Completing the square for a Morse-like well

(a) A particle on the line has H = −d²/dx² + V with V = (1/2)e^(−4x) + 4e^(−2x) − 6e^(−x) (ħ²/2m = 1). E₀ is its lowest energy. Bound E₀ from below by factorizing H, and from above by a trial state.
(b) As in (a), with V = (1/2)e^(−4x) + 4e^(−2x) − 16e^(−x).

Bounds are rounded outwards (lower ones down, upper ones up). Gaps, and the percentages by which bounds miss, come from the rounded numbers as printed.

(a) Put y = e^(−x) > 0, so that y′ = −y and V = y⁴/2 + 4y² − 6y.

For real W(x), integrating ‖ψ′ + Wψ‖² by parts gives H = A†A + U, with A = d/dx + W and U = V + W′ − W². As A†A ≥ 0, E₀ ≥ inf U, and a number lies under U if the difference can be written with no negative term.

With W = ay², U = (1/2 − a²)y⁴ + (4 − 2a)y² − 6y, and inf U is largest near a = −0.707. For W = −y²/2,
  W′ = y² and W² = y⁴/4
  U = y⁴/4 + 5y² − 6y
  U + 9/5 = y⁴/4 + 5y² − 6y + 9/5 = 5(y − 3/5)² + y⁴/4 ≥ 0
so E₀ ≥ −9/5 = −1.8.

With W = by + a, U = y⁴/2 + (4 − b²)y² − (2ab + b + 6)y − a², and inf U is largest near a = 0.957 and b = −2.16. For W = 24/25 − 11y/5,
  W′ = 11y/5 and W² = 121y²/25 − 528y/125 + 576/625
  U = y⁴/2 − 21y²/25 + 53y/125 − 576/625
  U + 576/625 = y⁴/2 − 21y²/25 + 53y/125 = y(y − 3/4)²(y/2 + 3/4) + 3y²/800 + 17y/8000 ≥ 0
so E₀ ≥ −576/625 = −0.9216.

Upper bound. The mean energy of any trial state is at least E₀. Take ψ = φ = y e^(−12y/5), so that ψ′/φ = 12y/5 − 1. Averaging over the normalized φ², ⟨yⁿ⁺¹⟩/⟨yⁿ⟩ = 5(n + 2)/24, so ⟨y⟩ = 5/12, ⟨y²⟩ = 25/96 and ⟨y⁴⟩ = 3125/13824. Then
  kinetic = ⟨144y²/25 − 24y/5 + 1⟩ = 3/2 − 2 + 1 = 1/2
  potential = ⟨y⁴/2 + 4y² − 6y⟩ = 3125/27648 + 25/24 − 5/2 = −37195/27648
and E₀ ≤ 1/2 − 37195/27648 < −0.8453.

So −0.9216 ≤ E₀ ≤ −0.8453, a gap of 9.0% of the binding energy. Numerically (uncertified) E₀ ≈ −0.84796. On the same scale the lower bounds −1.8000 and −0.9216 miss it by 112% and 8.7%, and the upper by 0.31%. In the numerical state, and for the last W, ⟨A†A⟩ makes up 11% of E₀ + 576/625 and ⟨U + 576/625⟩ the other 89%.

(b) Put y = e^(−x) > 0, so that y′ = −y and V = y⁴/2 + 4y² − 16y.

With W = ay², U = (1/2 − a²)y⁴ + (4 − 2a)y² − 16y, and inf U is largest near a = −0.537. For W = −y²/2,
  W′ = y² and W² = y⁴/4
  U = y⁴/4 + 5y² − 16y
  U + 35/3 = y⁴/4 + 5y² − 16y + 35/3 = (y − 4/3)²(y²/4 + 2y/3 + 41/9) + (16/9)(y − 17/12)² ≥ 0
so E₀ ≥ −35/3 > −11.667.

With W = by + a, U = y⁴/2 + (4 − b²)y² − (2ab + b + 16)y − a², and inf U is largest near a = 3.06 and b = −2.61. For W = 3 − 5y/2,
  W′ = 5y/2 and W² = 25y²/4 − 15y + 9
  U = y⁴/2 − 9y²/4 + 3y/2 − 9
  U + 19/2 = y⁴/2 − 9y²/4 + 3y/2 + 1/2 = (y − 4/3)²(y²/2 + 4y/3 + 17/72) + (13/72)(y − 2/3)² ≥ 0
so E₀ ≥ −19/2 = −9.5.

Upper bound. Take ψ = φ = y^(27/8) e^(−3y), so that ψ′/φ = 3y − 27/8. Averaging over the normalized φ², ⟨yⁿ⁺¹⟩/⟨yⁿ⟩ = (4n + 27)/24, so ⟨y⟩ = 9/8, ⟨y²⟩ = 93/64 and ⟨y⁴⟩ = 14105/4096. Then
  kinetic = ⟨9y² − 81y/4 + 729/64⟩ = 837/64 − 729/32 + 729/64 = 27/16
  potential = ⟨y⁴/2 + 4y² − 16y⟩ = 14105/8192 + 93/16 − 18 = −85735/8192
and E₀ ≤ 27/16 − 85735/8192 = −71911/8192 < −8.778.

So −9.500 ≤ E₀ ≤ −8.778, a gap of 19% of the zero-point energy (3.85). Numerically (uncertified) E₀ ≈ −8.7985. On the same scale the lower bounds −11.667 and −9.500 miss it by 75% and 18%, and the upper by 0.53%. In the numerical state, and for the last W, ⟨A†A⟩ makes up 17% of E₀ + 19/2 and ⟨U + 19/2⟩ the other 83%.